Using the spin of an open shell in a 2-RDM bound: 7 electrons in 6 orbitals of the methyleneamidogen radical with its C–H4 bond stretched to 2.30 Å

The methyleneamidogen radical (CH₂N, SMILES C=[N]), with its C–H4 bond stretched from 1.10 to 2.30 Å. Bond lengths in Å: C–N 1.21; C–H3 1.10. We keep 7 electrons in 6 localized ROHF/cc-pVDZ orbitals of the doublet, and freeze the other 8. Filled in the mean field: 1 = σ(C–H3), 2 = π(C–N), 3 = sp(N). Half filled: 4 = s(H4). Empty: 5 = σ*(C–H3), 6 = π*(C–N).

H = Σ h_pq E_pq + ½ Σ (pq|rs)(E_pq E_rs − δ_qr E_ps), where E_pq = a_p†a_q + b_p†b_q, and a and b annihilate up and down electrons. Our bounds are for this finite model, defined by these rounded integrals, with h_pq = h_qp, (pq|rs) = (qp|rs) = (rs|pq) and all others zero. Repulsion integrals under 10 were replaced by their mean field. All energies are in millihartree.
h11 = −2936, h22 = −2801, h33 = −2944, h44 = −1690, h55 = −2015, h66 = −2587, h12 = 47, h13 = 29, h14 = 12, h15 = −267, h16 = 47, h23 = 16, h24 = 119, h25 = 56, h26 = 66, h34 = −1, h35 = −25, h36 = −20, h46 = −141, h56 = −105
(11|11) = 682, (11|22) = 399, (11|33) = 250, (11|44) = 214, (11|55) = 630, (11|66) = 393, (22|22) = 494, (22|33) = 428, (22|44) = 230, (22|55) = 382, (22|66) = 509, (33|33) = 777, (33|44) = 166, (33|55) = 246, (33|66) = 527, (44|44) = 609, (44|55) = 199, (44|66) = 224, (55|55) = 647, (55|66) = 374, (66|66) = 565
(12|12) = 31, (15|15) = 146, (16|16) = 30, (23|23) = 30, (24|24) = 15, (25|25) = 22, (26|26) = 156, (36|36) = 66, (46|46) = 16, (56|56) = 16
(11|12) = −18, (11|14) = −28, (11|15) = 34, (11|16) = −40, (11|24) = −13, (11|25) = 26, (11|26) = 106, (11|36) = 10, (11|56) = −14, (22|15) = 73, (22|24) = −36, (22|25) = −26, (22|46) = 28, (22|56) = −17, (33|12) = −12, (33|15) = 32, (33|24) = −53, (33|25) = −26, (33|26) = −166, (33|35) = 25, (33|46) = 58, (44|12) = 23, (44|14) = 17, (44|15) = 23, (44|16) = 15, (44|24) = 49, (44|26) = 33, (44|45) = −11, (44|46) = −56, (55|12) = −26, (55|14) = −26, (55|15) = −15, (55|16) = −38, (55|24) = −14, (55|25) = 26, (55|26) = 93, (55|35) = −10, (55|56) = −13, (66|15) = 79, (66|16) = 10, (66|24) = −44, (66|25) = −26, (66|26) = −37, (66|35) = 10, (66|46) = 39, (66|56) = −18
(12|15) = 28, (12|16) = 28, (12|26) = 22, (12|56) = 10, (15|16) = 12, (15|25) = −20, (15|26) = 36, (15|45) = −10, (15|56) = −17, (16|56) = 13, (23|36) = −43, (24|26) = 20, (24|46) = −12, (25|56) = 14, (26|46) = −27, (34|36) = 12

How cheaply can we narrow the window on the energy E of the lowest doublet, and how much comes from its spin alone? The variational 2-RDM (two-electron reduced density matrix) lower bound, or bootstrap, is a semidefinite program. Its unknowns are the one- and two-body moments (expectation values), and it minimizes ⟨H⟩ under conditions that the true state meets. The moments that it finds, the minimizer, need not be those of any state. They can be taken real, and averaged over spin rotations. For an open shell, averaging over rotations makes the program smaller but the bound weaker. We start with the sum rules ⟨N⟩ = 7, ⟨E_pq N⟩ = 7⟨E_pq⟩ and ⟨S²⟩ = ¾, and with ⟨O†O⟩ ≥ 0 for every O that removes two electrons (the P condition), adds two (Q) or moves one (G). Our plan from the start is to take the state with Sz = S in place of the average over rotations. In the first step we compare that with some cheap conditions, and then we set a target for the gap. At each later step we try further conditions, going on to larger ones, up to a limit, if none gains much. We shortlist them by their results, and from that list keep the cheapest that meets the target, or else the cheapest that gains at least nine tenths as much as the best.

For orbital 1, say, α1 = a1†a1, β1 = b1†b1, α1′ = 1 − α1, n1 = E11, m1 = 2 − n1, q1 = n1 − 1, S1 is its spin, and z1, s1 and d1 project on zero, single and double occupation. A configuration lists the number of electrons in each orbital. The upper bound comes from a trial state, here the lowest doublet eigenvector, at −11764.060. Its main configurations, with their weights rounded down, are 222100 93.4%, 202102 4.0%, 022120 0.70%, 212101 0.53%, 220102 0.24%, 202111 0.23%. Numbers are computed in floating point unless they are called proved. Proved bounds are rounded outwards. Unproved energies and gains can be off by 1 in their last digit, as we round them so that they add up. Working uses the printed numbers, an expectation value given without working uses the unrounded moments, and a 0 may be a small number rounded.

Step 1. P, Q and G give −11767.870, which leaves a gap of 3.810. We show a few of the moments, rounded, in units of 10⁻⁴. We mostly pick ones that differ a lot from the trial state's, or that a test below depends on.
moment | meaning | trial state | minimizer
d5 | σ*(C–H3) doubly occupied | 80 | 97
m1n6 | holes in σ(C–H3) times electrons in π*(C–N) | 62 | 169
S2·S3 | spin correlation of π(C–N) and sp(N) | −1 | 0
S3·S4 | spin correlation of sp(N) and s(H4) | 0 | 8
S4·S5 | spin correlation of s(H4) and σ*(C–H3) | −1 | 32
E62 | an electron from π(C–N) to π*(C–N) | −162 | −151
E64 | an electron from s(H4) to π*(C–N) | 300 | 500
Against the trial state, the minimizer changes the terms of H that move no electrons by +8.03. Among the others, it saves most on moving an electron from π(C–N) to π*(C–N) (−2.20), then a pair from π(C–N) to π*(C–N) (−1.70), then a pair from σ(C–H3) to σ*(C–H3) (−1.32).

In this step we search separately for inequalities that involve the total spin, and reserve up to two numbered tests for them, even if other kinds of test promise more. To find the other numbered tests, we scan thousands of simple inequalities and equations at the minimizer, and pick a few that it breaks, favouring short ones with a large estimated gain.

(1) While sp(N) holds one electron, the other orbitals have spin 0 or 1, to make ½ in all. Then S3·S = ½(S² + S3² − (S − S3)²) is ¾ or −¼. So S3·S ≤ ¾ s3.
⟨S3·S⟩ = ⟨¾ s3 + S1·S3 + S2·S3 + S3·S4 + S3·S5 + S3·S6⟩ = 14
⟨¾ s3 − S3·S⟩ = ¾(8) − 14 = −8, which is impossible. The trial state gives 1.2.

Erdahl's T1 condition is ⟨O†O + OO†⟩ ≥ 0 for any sum O of products of three annihilators. The three-body terms cancel.
(2) This tests the amplitude for moving an electron from π(C–N) to π*(C–N) with the T1 operators u = a2a4b4, v = a2b4a6 and w = a4a6b6, writing (u,v) for ⟨u†v + vu†⟩.
(u,u) = ⟨α2α4β4 + α2′α4′β4′⟩ = ⟨½ + ½ q4 − ½ s4 − ½ m2q4⟩ = 5000 + ½(2) − ½(9923) − ½(70) = 4.5
(v,v) = ⟨α2β4α6 + α2′β4′α6′⟩ = ⟨¼ m2 + ¼ n6 − ¼ m2q4 − ¼ m2n6 + ¼ q4n6 − ⅓ S2·S4 + ⅓ S2·S6 − ⅓ S4·S6⟩ = ¼(1071) + ¼(1113) − ¼(70) − ¼(1977) + ¼(35) − ⅓(−51) + ⅓(13) − ⅓(−40) ≈ 78
(w,w) = ⟨α4α6β6 + α4′α6′β6′⟩ = ⟨½ − ½ q4 − ½ n6 + d6 + ½ q4n6⟩ = 5000 − ½(2) − ½(1113) + 501 + ½(35) = 4961
(u,v) = ⟨a6†a4α2′ − a6†a4β4⟩ = ⟨−½ E64 + ½ E64m4 + ⅙ E64m2 + ⅙ E62E24⟩ = −½(500) + ½(357) + ⅙(180) + ⅙(117) = −22
(u,w) = ⟨−a6†b6†b4a2⟩ = ⟨−½ E62E64⟩ = −½(360) = −180
(v,w) = ⟨−a4†b6†b4a2⟩ = ⟨−⅙ E62 − ⅙ E62q4 − ⅓ E42E64⟩ = −⅙(−151) − ⅙(−10) − ⅓(1826) ≈ −582
For O = 7u + 6v + w, (O,O) = 49(4.5) + 36(78) + 4961 + 84(−22) + 14(−180) + 12(−582) = −3362.5, which is impossible. The trial state gives 1359.

T2 is like T1, but for products of a creator followed by two annihilators.
(3) This tests the amplitude for moving an electron from σ*(C–H3) to π*(C–N) with the T2 operators u = b5†a5a6, v = b1†a1a5 and w = b6†a5a6.
(u,u) = ⟨α5β5′α6 + α5′β5α6′⟩ = ⟨½ n5 − d5 + ⅔ S5·S6⟩ = ½(255) − 97 + ⅔(−34) ≈ 7.8
(v,v) = ⟨α1β1′α5 + α1′β1α5′⟩ = ⟨½ m1 − z1 + ⅔ S1·S5⟩ = ½(225) − 99 + ⅔(−11) ≈ 6.2
(w,w) = ⟨α5α6β6′ + α5′α6′β6⟩ = ⟨½ n6 − d6 + ⅔ S5·S6⟩ = ½(1113) − 501 + ⅔(−34) ≈ 33
(u,v) = ⟨a6†b1†b5a1⟩ = ⟨−⅙ E65m1 + ⅓ E61E15⟩ = −⅙(81) + ⅓(49) ≈ 2.8
(u,w) = ⟨b6†b5 − b6†b5α5 − b6†b5α6⟩ = ⟨½ E65 − ½ E65n6 − ½ n5E65⟩ = ½(248) − ½(151) − ½(40) = 28.5
(v,w) = ⟨a1†b6†b1a6⟩ = ⟨−⅔ S1·S6⟩ = −⅔(9) = −6
For O = 2u − v − w, (O,O) = 4(7.8) + 6.2 + 33 − 4(2.8) − 4(28.5) + 2(−6) ≈ −67, which is impossible. The trial state gives 26.4. Mixing in 67/93.4 ≈ 72% of the trial state would repair it, so alone it can close at most that much of the gap.

Braces limit O to some orbitals. Three sets in braces give the orbitals for each of O's three factors. Doublet or quartet limits O to that spin. We can ask that a few orbitals have a positive reduced density matrix, with only the electron numbers and spins that the other orbitals can complete. Its higher moments are new unknowns, shared with any other condition on those orbitals.
A condition's cost is its number of Lagrange multipliers: one for an equation or inequality, and r(r + 1)/2 for each spin block with r rows, which makes 2034 for P, Q and G. Its least eigenvalue is that of its matrix at the current minimizer, in the moments' units, with a row for each distinct product of operators. Its gain is the rise in the bound when we add it and solve again. A density matrix has a row for each allowed state. Higher moments are chosen to make the least eigenvalue as large as possible, even where kept conditions share them.
Instead of averaging over rotations, we can take the member |ψ⟩ of the multiplet with Sz = S. Its up and down moments are then separate unknowns, the sum rules say that N↑ − 4, N↓ − 3 and S₊ = Σ a_p†b_p annihilate it, and each block has one change in Sz instead of one spin.
To search for good orbitals for a type of condition, we estimate the gains of many choices, solve with up to three of the most promising, and list the best. Other candidates may just take the orbitals of a numbered test. In all we solve with 15 conditions, and list 9.
condition | cost | least eigenvalue | gain
(3) alone | 1 | – | 0.075
(1) for every choice of orbitals | 6 | – | 0.010
density matrix of {1,5,6} | 104 | −1.9 | 0.571
(2) for every choice of orbitals | 120 | – | 0.157
T1 on {1,2,5,6} | 220 | −26 | 0.695
T1 on {2,6}{1,4,6}{1,4,5,6} | 396 | −67 | 1.043
density matrix of {1,2,5,6} | 846 | −1.1 | 1.920
quartet T2 on {1,2,4,5,6} | 1275 | −62 | 1.881
P, Q and G for Sz = S | 5772 | – | 1.944
Taking Sz = S gains most in this table, but we put a low cap on the others' cost. Adding all of T1 instead would gain 2.675 at a cost of 2695. As planned, we take Sz = S from now on, and the gap falls to 1.866. We set a target of 0.15.

Step 2.
moment | meaning | trial state | minimizer
m2n6 | holes in π(C–N) times electrons in π*(C–N) | 1813 | 1863
n5n6 | electrons in σ*(C–H3) times electrons in π*(C–N) | 63 | 132
α4 − β4 | spin density of s(H4) | 9881 | 9841
α6 − β6 | spin density of π*(C–N) | 71 | 90
E51E62 | electrons from σ(C–H3) to σ*(C–H3) and from π(C–N) to π*(C–N) | −714 | −835

The negative eigenvalues of the whole T1 matrix, over spin orbitals, add up to −430 in those units, with most weight on products of the orbitals 156 (12%), 125 (11%), 236 (7%) and 256 (7%). Those of T2 add up to −2119, led by 6†15 (5%), 2†15 (5%), 6†26 (4%) and 1†15 (3%).

(4) This tests the amplitude for moving an electron from σ*(C–H3) to π*(C–N) with the T1 operators u = b2a3b6, v = b1a3b5 and w = b2a3b5.
(u,u) = ⟨β2α3β6 + β2′α3′β6′⟩ = ⟨β6 + β2′α3′ − β2′β6 − α3′β6⟩ = 491 + 3 − 462 − 31 = 1
(v,v) = ⟨β1α3β5 + β1′α3′β5′⟩ = ⟨β5 + β1′α3′ − β1′β5 − α3′β5⟩ = 114 + 7 − 97 − 4 = 20
(w,w) = ⟨β2α3β5 + β2′α3′β5′⟩ = ⟨β5 + β2′α3′ − β2′β5 − α3′β5⟩ = 114 + 3 − 37 − 4 = 76
(u,v) = ⟨b2†b6†b5b1⟩ = −7
(u,w) = ⟨b6†b5 − b6†b5β2′ − b6†b5α3′⟩ = 100 − 76 − 2 = 22
(v,w) = ⟨−b2†b1α3′ + b2†b1β5⟩ = −(−2) + (−5) = −3
For O = 4u + v − w, (O,O) = 16(1) + 20 + 76 + 8(−7) − 8(22) − 2(−3) = −114, which is impossible. The trial state gives 46. So alone it can close at most 114/160 ≈ 71% of the gap.

(5) In a doublet, the spins of π(C–N) and π*(C–N) are correlated equally along every axis, since 3 S2z S6z − S2·S6 has spin 2, which can't couple ½ to ½.
⟨3 S2z S6z − S2·S6⟩ = ⟨−½ α2′α6 + ½ β2′α6 + ½ α2′β6 + a2†b6†b2a6 − ½ β2′β6⟩ = −½(469) + ½(509) + ½(424) + (−4) − ½(462) = −3, which is impossible.

T2′ extends T2 by letting each of its two squares add its own single annihilators, on any of the same orbitals, to O. Spin-resolved P, Q and G count only the part of O|ψ⟩ whose spin equals its Sz = M ≥ 0. With O′ = [S₊, O] and O″ = [S₊, O′], its squared norm is ⟨O†O⟩ − ⟨O′†O′⟩/(2M + 2) + ⟨O″†O″⟩/(2(2M + 2)(2M + 3)). The quadrupole sum rules say that all two-body operators of spin 2 have zero expectation in a doublet.
We solve with 15 conditions, and list 11.
condition | cost | least eigenvalue | gain
(4) alone | 1 | – | 0.031
(4) with any coefficients | 6 | −6.2 | 0.033
T2 on {1,6} | 116 | −4.4 | 0.006
quadrupole sum rules | 120 | – | 0.176
density matrix of {1,5,6} | 218 | – | 0.538
T2′ on {1,2,6}†{1}{6} | 252 | −5.8 | 0.010
T1 on {1,2,5,6} | 620 | −18 | 0.673
spin-resolved Q | 786 | −2.5 | 0.020
spin-resolved P | 786 | −2.8 | 0.018
T2 on {1,2,6}†{1,5}{1,6} | 1020 | −27 | 0.305
spin-resolved G | 3294 | −13 | 0.143
We keep T1 on {1,2,5,6}, and the gap falls to 1.193.

Step 3.
moment | meaning | trial state | minimizer
n5n6 | electrons in σ*(C–H3) times electrons in π*(C–N) | 63 | 126
α4 − β4 | spin density of s(H4) | 9881 | 9854
α6 − β6 | spin density of π*(C–N) | 71 | 84
E65 | an electron from σ*(C–H3) to π*(C–N) | 214 | 230
E51E62 | electrons from σ(C–H3) to σ*(C–H3) and from π(C–N) to π*(C–N) | −714 | −804

The negative eigenvalues of T1 add up to −291, led by 145 (9%), 236 (8%), 135 (7%) and 125 (6%). Those of T2 add up to −1489, led by 6†15 (5%), 6†26 (4%), 2†15 (3%) and 1†15 (3%).

(6) This tests the amplitude for moving an electron from σ*(C–H3) to π*(C–N) with the T1 operators u = b2a3b6, v = b1a3b5, w = b2a3b5 and x = b1a3b6.
(u,u) = ⟨β2α3β6 + β2′α3′β6′⟩ = ⟨β6 + β2′α3′ − β2′β6 − α3′β6⟩ = 487 + 3 − 457 − 30 = 3
(v,v) = ⟨β1α3β5 + β1′α3′β5′⟩ = ⟨β5 + β1′α3′ − β1′β5 − α3′β5⟩ = 112 + 4 − 91 − 6 = 19
(w,w) = ⟨β2α3β5 + β2′α3′β5′⟩ = ⟨β5 + β2′α3′ − β2′β5 − α3′β5⟩ = 112 + 3 − 33 − 6 = 76
(x,x) = ⟨β1α3β6 + β1′α3′β6′⟩ = ⟨β6 + β1′α3′ − β1′β6 − α3′β6⟩ = 487 + 4 − 20 − 30 = 441
(u,v) = ⟨b2†b6†b5b1⟩ = −6
(u,w) = ⟨b6†b5 − b6†b5β2′ − b6†b5α3′⟩ = 106 − 80 − 1 = 25
(u,x) = ⟨−b2†b1α3′ + b2†b1β6⟩ = −(−3) + (−27) = −24
(v,w) = ⟨−b2†b1α3′ + b2†b1β5⟩ = −(−3) + (−1) = 2
(v,x) = ⟨b6†b5 − b6†b5β1′ − b6†b5α3′⟩ = 106 − 20 − 1 = 85
(w,x) = ⟨b1†b6†b5b2⟩ = −72
For O = 7u + 5v − 3w − x, (O,O) = 49(3) + 25(19) + 9(76) + 441 + 70(−6) − 42(25) − 14(−24) − 30(2) − 10(85) + 6(−72) = −729, which is impossible. The trial state gives 149. So alone it can close at most 729/878 ≈ 83% of the gap.

We solve with 23 conditions, and list 12. From a long list like this one we also drop some at random, but never the best of all.
condition | cost | least eigenvalue | gain
(6) alone | 1 | – | 0.069
T2 on {5,6} | 116 | −0.84 | 0.000
quadrupole sum rules | 120 | – | 0.116
T1 on {3}{1,2}{5,6} | 176 | −8.2 | 0.094
density matrix of {1,5,6} | 218 | – | 0.214
T2′ on {1,5,6}†{1}{5,6} | 642 | −5.4 | 0.025
spin-resolved P | 786 | −1.7 | 0.005
spin-resolved Q | 786 | −2.7 | 0.022
T2 on {1,5,6} | 1422 | −8.7 | 0.054
T1 on {1,2,3}{1,2,3,6}{1,3,5,6} | 2180 | −9.5 | 0.253
T1 on {1,2,3,5,6} | 2660 | −10 | 0.343
spin-resolved G | 3294 | −8.7 | 0.080
We keep T1 on {1,2,3,5,6}, and the gap falls to 0.850.

Step 4. The unit is now 10⁻⁵.
moment | meaning | trial state | minimizer
m3n5 | holes in sp(N) times electrons in σ*(C–H3) | 26 | 300
n5n6 | electrons in σ*(C–H3) times electrons in π*(C–N) | 631 | 1038
α4 − β4 | spin density of s(H4) | 98812 | 98617
α6 − β6 | spin density of π*(C–N) | 708 | 777
E51E62 | electrons from σ(C–H3) to σ*(C–H3) and from π(C–N) to π*(C–N) | −7137 | −7919
Against the trial state, the minimizer changes the terms of H that move no electrons by +2.14. Among the others, it saves most on moving two electrons from σ(C–H3) and π(C–N) to σ*(C–H3) and π*(C–N) (−0.56), then an electron from π(C–N) to π*(C–N) (−0.31), then an electron from σ*(C–H3) to π*(C–N) (−0.30).

The negative eigenvalues of T1 add up to −1401, led by 145 (10%), 125 (8%), 156 (7%) and 256 (6%). Those of T2 add up to −8078, led by 6†15 (4%), 6†26 (4%), 1†15 (3%) and 2†15 (3%).

(7) In a doublet, the spins of σ(C–H3) and s(H4) are correlated equally along every axis, since 3 S1z S4z − S1·S4 has spin 2, which can't couple ½ to ½.
⟨3 S1z S4z − S1·S4⟩ = ⟨−½ α1′α4 + ½ β1′α4 + ½ α1′β4 + a1†b4†b1a4 − ½ β1′β4⟩ = −½(952) + ½(898) + ½(67) + 18 − ½(110) = −30.5, which is impossible.

We solve with 10 conditions, and list 7.
condition | cost | least eigenvalue | gain
quadrupole sum rules | 120 | – | 0.060
density matrix of {1,5,6} | 218 | – | 0.084
T2′ on {1,4,5}†{1}{5,6} | 744 | −14 | 0.003
spin-resolved P | 786 | −27 | 0.006
spin-resolved Q | 786 | −17 | 0.008
T1 on {1,2,4,5,6} | 2660 | −89 | 0.232
spin-resolved G | 3294 | −54 | 0.060
We keep T1 on {1,2,4,5,6}, and the gap falls to 0.618.

Step 5. The unit is now 10⁻⁴.
moment | meaning | trial state | minimizer
m1m3 | holes in σ(C–H3) times holes in sp(N) | 1 | 34
m3n5 | holes in sp(N) times electrons in σ*(C–H3) | 3 | 40
α2 − β2 | spin density of π(C–N) | 46 | 51
α4 − β4 | spin density of s(H4) | 9881 | 9867
E51E62 | electrons from σ(C–H3) to σ*(C–H3) and from π(C–N) to π*(C–N) | −714 | −776

The negative eigenvalues of T1 add up to −50, led by 156 (10%), 226 (8%), 266 (7%) and 236 (7%). Those of T2 add up to −523, led by 6†26 (4%), 2†35 (4%), 3†12 (4%) and 1†15 (4%).

A triangle inequality says that the probabilities of an occupation pattern on three spin orbitals and of its opposite have a nonnegative sum.
We solve with 17 conditions, and list 12.
condition | cost | least eigenvalue | gain
quadrupole sum rules | 120 | – | 0.034
density matrix of {1,5,6} | 218 | – | 0.083
spin-resolved P | 786 | −0.34 | 0.001
spin-resolved Q | 786 | −1.6 | 0.006
all triangle inequalities | 880 | 1.2 | 0.000
T2 on {1,2,3,5,6}†{1}{2,5,6} | 2310 | −1.7 | 0.007
T1 on {2,3,4,5,6} | 2660 | −2.5 | 0.018
spin-resolved G | 3294 | −2.7 | 0.034
T2 on {1,2,3,5}†{1,5}{2,3,5} | 4580 | −1.4 | 0.010
all of T1 | 8610 | −4.9 | 0.196
T2′ on {1,2,4,5,6}†{1,2,5,6}{1,2,5,6} | 15450 | −7.9 | 0.276
T2 on {1,2,3,4,5,6}†{1,3,5}{1,5,6} | 15852 | −6.0 | 0.061
We keep T2′ on {1,2,4,5,6}†{1,2,5,6}{1,2,5,6}, and the gap falls to 0.342.

Step 6. The unit is now 10⁻⁵.
moment | meaning | trial state | minimizer
m1m3 | holes in σ(C–H3) times holes in sp(N) | 14 | 150
m3n5 | holes in sp(N) times electrons in σ*(C–H3) | 26 | 154
α4 − β4 | spin density of s(H4) | 98812 | 98675
α6 − β6 | spin density of π*(C–N) | 708 | 759
E51E62 | electrons from σ(C–H3) to σ*(C–H3) and from π(C–N) to π*(C–N) | −7137 | −7434

The negative eigenvalues of T1 add up to −317, led by 366 (13%), 266 (9%), 156 (8%) and 145 (7%). Those of T2 add up to −2407, led by 6†26 (4%), 5†15 (3%), 2†26 (3%) and 2†15 (3%).

(8) In a doublet, the spins of s(H4) and π*(C–N) are correlated equally along every axis, since S4·S6 − 3 S4z S6z has spin 2, which can't couple ½ to ½.
⟨S4·S6 − 3 S4z S6z⟩ = ⟨−½ α4α6 + ½ β4α6 + ½ α4β6 − a4†b6†b4a6 − ½ β4β6⟩ = −½(4978) + ½(594) + ½(4627) − 110 − ½(43) = −10, which is impossible.

We solve with 12 conditions, and list 10.
condition | cost | least eigenvalue | gain
quadrupole sum rules | 120 | – | 0.024
spin-resolved P | 786 | −0.46 | 0.001
spin-resolved Q | 786 | −6.3 | 0.003
T2 on {2,4,6} | 1422 | −2.1 | 0.000
T1 on {2,3,4,5,6} | 2660 | −26 | 0.024
spin-resolved G | 3294 | −30 | 0.014
T2′ on {2,3,5}†{1,2,5}{2,3,5} | 5034 | −3.6 | 0.001
all of T1 | 8610 | −35 | 0.114
T2 on {1,2,3,5,6} | 33350 | −44 | 0.077
T2′ on {1,2,4,5,6} | 36960 | −34 | 0.180
We keep T2′ on {1,2,4,5,6}, and the gap falls to 0.162.

We stop here, at our limit of six steps.

The bound falls short of the target. All three spin-resolved conditions and the quadrupole sum rules, in place of our additions, would leave 1.572. Leaving out each addition in turn would lose 0.000, 0.015, 0.000, 0.000 and 0.180. For comparison, P, Q and G for Sz = S would leave 0.422 with all of T1 at a cost of 8610, or 0.008 with all of T2′ at a cost of 109632.

For the conditions that we kept, the Lagrange multipliers write H as a constant plus terms with nonnegative expectation values (a sum-of-squares certificate, too long to print). Rounding them and the trial state, checking in exact arithmetic and rounding the result outwards proves −11764.222 ≤ E ≤ −11764.059.
Evaluating the certificate in the trial state shows where the remaining gap is, rounded so as to add up: 0.003 in P, 0.019 in Q, 0.063 in G, 0.019 in T1 on {1,2,3,5,6}, 0.001 in T1 on {1,2,4,5,6} and 0.057 in T2′ on {1,2,4,5,6}. The other conditions have under 0.001 each.